The 3pσ level of SN²²⁺ at R = 0.2 bohr

An electron in ℝ³ has H = −½Δ − 16/r_A − 7/r_B in atomic units, with A and B fixed 0.2 apart. In ξ = (r_A+r_B)/0.2 and η = (r_B−r_A)/0.2, 3pσ has axial angular momentum m = 0, one node in ξ and one node in η. We enclose the 3pσ eigenvalue E.

Bounds are rounded outwards (lower ones down, upper ones up). Gaps and percentages come from the printed numbers, unless stated otherwise.

At R = 0 the level is the 3p state of charge 23, at −529/18. 2sσ and 3pσ never cross, so at large R they end at −32 (n = 2 on A) and −128/9 (n = 3 on A), 3pσ with parabolic numbers n₁ = 1, n₂ = 1.

With E = −50p², 2r_Ar_B(H−E) splits into
X = −∂(ξ²−1)∂ + p²(ξ²−1) − 4.6ξ on ξ > 1 and Y = −∂(1−η²)∂ + p²(1−η²) − 1.8η on |η| < 1.
Let α be X's second eigenvalue, and β Y's second. Both grow with p, and they cancel at the p of 3pσ. So any p and λ with α ≥ λ ≥ −β prove E ≥ −50p², and the reverse inequalities prove the reverse.

For a lower bound take p = 0.803 and λ = −2.55, and put ν = 4.6/2p = 2300/803 and x = 1.606(ξ−1). Expand in Laguerre functions, f = e^(−x/2) Σ cₖLₖ(x). X is the diagonal 3.212(k+1/2) − ν(ν−1) − 4.6, plus D†D with D = x d/dx + x/2 − 1497/803. D†D is a sum of squares that link neighbouring k. Dropping the squares that reach k ≥ 3 can only lower X + 2.55. It leaves a diagonal tail ≥ 3.85 and this form, exact in the proof and rounded here:
−5.784c₀² − 2.572c₁² + 0.6403c₂² + (1.864c₀ + c₁)² + (0.8643c₁ + 2c₂)².
Gaussian elimination, here and below on the exact form, gives the pivots −2.31 (c₀), 0.681 (c₁), 0.252 (c₂). Each negative one counts an eigenvalue under λ, and with one negative pivot, α ≥ −2.55.

On series Σ (2l+1)uₗPₗ(η) of Legendre polynomials, Y − 2.55 has the form Σ [(2l+1)(l²+l−4.35)uₗ² + 1.8(l+1)(uₗ−uₗ₊₁)² + 0.644809(l+1)(l+2)(uₗ−uₗ₊₂)²/(2l+3)]. Dropping the squares that reach l ≥ 5 leaves a tail ≥ 25.65 and this symmetric 5×5 band matrix:
l | diagonal | to l+1 | to l+2 | pivot
0 | −2.120 | −1.8 | −0.4299 | −2.12
1 | −0.8762 | −3.6 | −0.7738 | 0.652
2 | 18.79 | −5.4 | −1.105 | 2.82
3 | 66.92 | −7.2 | – | 35.7
4 | 149.2 | – | – | 145
With one negative pivot, β ≥ 2.55 and E ≥ −50(0.803)² ≥ −32.25.

For an upper bound keep every square, but set the coefficients with k ≥ 3 or l ≥ 5 to zero, which can only raise α and β. At p = 0.798, λ = −2.58 and ν = 1150/399, X + 2.58 gives
−5.849c₀² − 2.657c₁² + 0.5351c₂² + (1.882c₀ + c₁)² + (0.8822c₁ + 2c₂)² + (−0.1178c₂)²,
with pivots −2.31 (c₀), 0.658 (c₁), −0.186 (c₂), so α < −2.58. Y − 2.58 gives Σ [(2l+1)(l²+l−4.38)uₗ² + 1.8(l+1)(uₗ−uₗ₊₁)² + 0.636804(l+1)(l+2)(uₗ−uₗ₊₂)²/(2l+3)]:
l | diagonal | to l+1 | to l+2 | pivot
0 | −2.155 | −1.8 | −0.4245 | −2.16
1 | −0.9758 | −3.6 | −0.7642 | 0.527
2 | 18.62 | −5.4 | −1.092 | −1.27
3 | 68.12 | −7.2 | – | 147
4 | 159.6 | – | – | 161
With 2 negative pivots, β < 2.58 and E < −31.84.

Keeping N Laguerre and L Legendre terms, and tuning p, gives these bounds on E. The spreads are the distances between the two bounds on α, and on β, at the true p.
N | L | α spread | β spread | lower | upper | gap/(−E) | time
0 | 0 | – | – | −61.3 | none | – | 5 ms
3 | 3 | 0.001 | 0.3 | −33.5 | −31.9 | 5.0% | 7 ms
3 | 5 | 0.001 | 0.0003 | −32.0472 | −32.0383 | 0.028% | 6 ms
4 | 7 | 8×10⁻⁵ | 2×10⁻⁸ | −32.04350 | −32.04302 | 0.0015% | 6 ms
5 | 7 | 1×10⁻⁵ | 2×10⁻⁸ | −32.043343 | −32.043287 | 0.00017% | 7 ms
6 | 7 | 2×10⁻⁶ | 2×10⁻⁸ | −32.0433242 | −32.0433152 | 2.8×10⁻⁵% | 6 ms
8 | 7 | 7×10⁻⁸ | 2×10⁻⁸ | −32.04332074 | −32.04332022 | 1.6×10⁻⁶% | 7 ms
The first row, with no squares, solves 6p + 2.3/p − 5.29/p² = 4.4. With long cuts but one whole group of squares omitted, the bound is −46.2 without 1.8(1−η) (44% too low), −43.2 without D†D (35% too low) and −34.0 without p²(1−η²) (6.1% too low).

Uncertified, the eigenfunctions of X and Y for 3pσ have ⟨ξ⟩ = 2.475, ⟨ξ²⟩ = 9.332, ⟨η⟩ = −0.257 and ⟨η²⟩ = 0.507. So ⟨1/r_A⟩ = 10(2.475 − 0.257)/(9.332 − 0.507) = 2.51, ⟨1/r_B⟩ = 10(2.475 + 0.257)/(9.332 − 0.507) = 3.10. Their unrounded values give ⟨−½Δ⟩ = 29.9 and, by the virial theorem, dE/dR = 11.

Going through the united atom's n = 3 shell, cuts that reach a gap of 0.01% before rounding give:
level | ξ, η nodes | p | N | L | E
3sσ | 2, 0 | 0.70 | 6 | 5 | [−24.209, −24.207]
3pσ | 1, 1 | 0.80 | 4 | 5 | [−32.045, −32.043]
3pπ | 1, 0 | 0.73 | 5 | 4 | [−26.554, −26.552]
3dσ | 0, 2 | 0.79 | 3 | 6 | [−31.516, −31.514]
3dπ | 0, 1 | 0.77 | 3 | 5 | [−29.937, −29.933]
3dδ | 0, 0 | 0.75 | 2 | 4 | [−28.043, −28.040]
This proves 3pσ < 3dσ < 3dπ < 3dδ < 3pπ < 3sσ.